50 bosons on Haldane's sphere at 2l = 8 with V₀, V₂ and V₄ repulsion

N = 50 bosons share the 9 orbitals of one Landau level on a sphere, a finite shell with l = 4. That is the value 2l = (1/5) N − 2 of the Read–Rezayi ν = 5 state. With n_m the number of pairs of angular momentum 2l − m (m even), and Haldane's pseudopotentials V_m as coefficients,
H = n₀ + n₂ + n₄.
Bound the ground-state energy E.

Bounds are rounded outwards (lower ones down, upper ones up), and the certificate's constant down. Gaps come from the printed numbers.

The 5 numbers n_m ≥ 0 sum to 1225. Spread evenly over the pair states they give 1061.67, the mean energy of all 1.9×10⁹ states. The occupations 25 0 0 0 0 0 0 0 25 of the L_z orbitals give E ≤ 732.58. An unrestricted condensate (40 ms) gives E ≤ 742.43. Gaps to the best upper bound are given as shares of the 329.09 gained below that mean.

Minimizing ⟨H⟩ over mean n_m, under conditions that every state obeys, bounds E from below. The rank-k density multipole has the square G_k = 50 + 2 Σ R_k(m) n_m ≥ 0, where the 6j symbol in R_k(m) = 9(−1)^m{4 4 8−m; 4 4 k} makes it a polynomial in x = (8 − m)(9 − m)/40 − 1: R₁ = x, R₂ = (120 x² + 3 x − 40)/77.
With G₁ alone, the minimum 615.90 has n₀ ≈ 615.91 and n₆ ≈ 609.09, where R₁ ≈ 0.800, −0.850 and G₁ = 0. Dually, with rounded multipliers, every V_m ≥ 0.5151 + 0.6061 R₁, and Σ R_k n_m ≥ −25, so E ≥ 1225·0.5151 − 25·0.6061 ≥ 615.84.
With G₁, …, G₄ alone, the minimum 616.34 has n₀ ≈ 616.35, n₆ ≈ 603.81 and n₈ ≈ 4.84, where R₄ ≈ 0.098, −0.149, 1.000 and G₁ = G₄ = 0. Dually, again with rounded multipliers, every V_m ≥ 0.5168 + 0.5944 R₁ + 0.0776 R₄, so E ≥ 1225·0.5168 − 25·0.6720 ≥ 616.28.
With G₁, …, G₆ alone, the minimum 698.93 has n₀ ≈ 609.53, n₄ ≈ 89.40, n₆ ≈ 387.59 and n₈ ≈ 138.47, where R₆ ≈ 0.006, 0.360, −0.514, 1.000 and G₁ = G₃ = G₆ = 0.
Each row gives the bound, and the multipole that its minimum violates most, both from unrounded n_m.
conditions | E ≥ | gap | worst multipole | time
G_k, k ≤ 1 | 615.90 | 35% | G₆ = −569 | <1 ms
G_k, k ≤ 2 | 615.90 | 35% | G₆ = −569 | <1 ms
G_k, k ≤ 3 | 615.90 | 35% | G₆ = −569 | <1 ms
G_k, k ≤ 4 | 616.34 | 35% | G₆ = −554 | <1 ms
G_k, k ≤ 5 | 616.34 | 35% | G₆ = −554 | <1 ms
G_k, k ≤ 6 | 698.93 | 10% | all ≥ 0 | <1 ms

A rounded certificate for the full linear program subtracts
0.124 G₁ + 0.39 G₃ + 0.214 G₆
from H, leaving the constant −36.400000 and pair energies ≥ 0.599805. So E ≥ 1225·0.599805 − 36.400000 ≥ 698.36. The best trial state's excess of 34.22 over that sits, by unrounded values, in G₃ (42%), G₆ (40%), n₂ (12%) and G₁ (4%), with the other 2% in smaller terms. The unrounded certificate, which isn't printed, proves the stronger 698.93.

In all, 698.93 ≤ E ≤ 732.58, with the lower bound from the unrounded certificate.

The mean n_m at each optimum, and the structure factor from all the unrounded n_m (uncertified):
m | x | spread evenly | linear program | best trial
0 | 0.80 | 462.78 | 609.53 | 600.10
2 | 0.05 | 353.89 | 0 | 10.10
4 | −0.50 | 245.00 | 89.40 | 122.38
6 | −0.85 | 136.11 | 387.59 | 353.54
8 | −1.00 | 27.22 | 138.47 | 138.89
G_k/50 for k = 1, …, 8, linear program: 0, 27.31, 0, 5.78, 1.80, 0, 0.83, 14.78.
Best trial: 0.20, 25.95, 0.75, 5.80, 0.97, 1.27, 1.00, 14.24.

Adding ⟨H⟩ ≤ 732.58 and extremizing each quantity proves that every ground state has 563.85 ≤ ⟨n₀⟩ ≤ 681.97, ⟨n₂⟩ ≤ 80.52, 1178.99 ≤ ⟨G₂⟩ ≤ 1410.44 and G₁ ≤ 212.7. As L(L + 1) = 20 G₁, its angular momentum is L ≤ 64, out of a possible 200.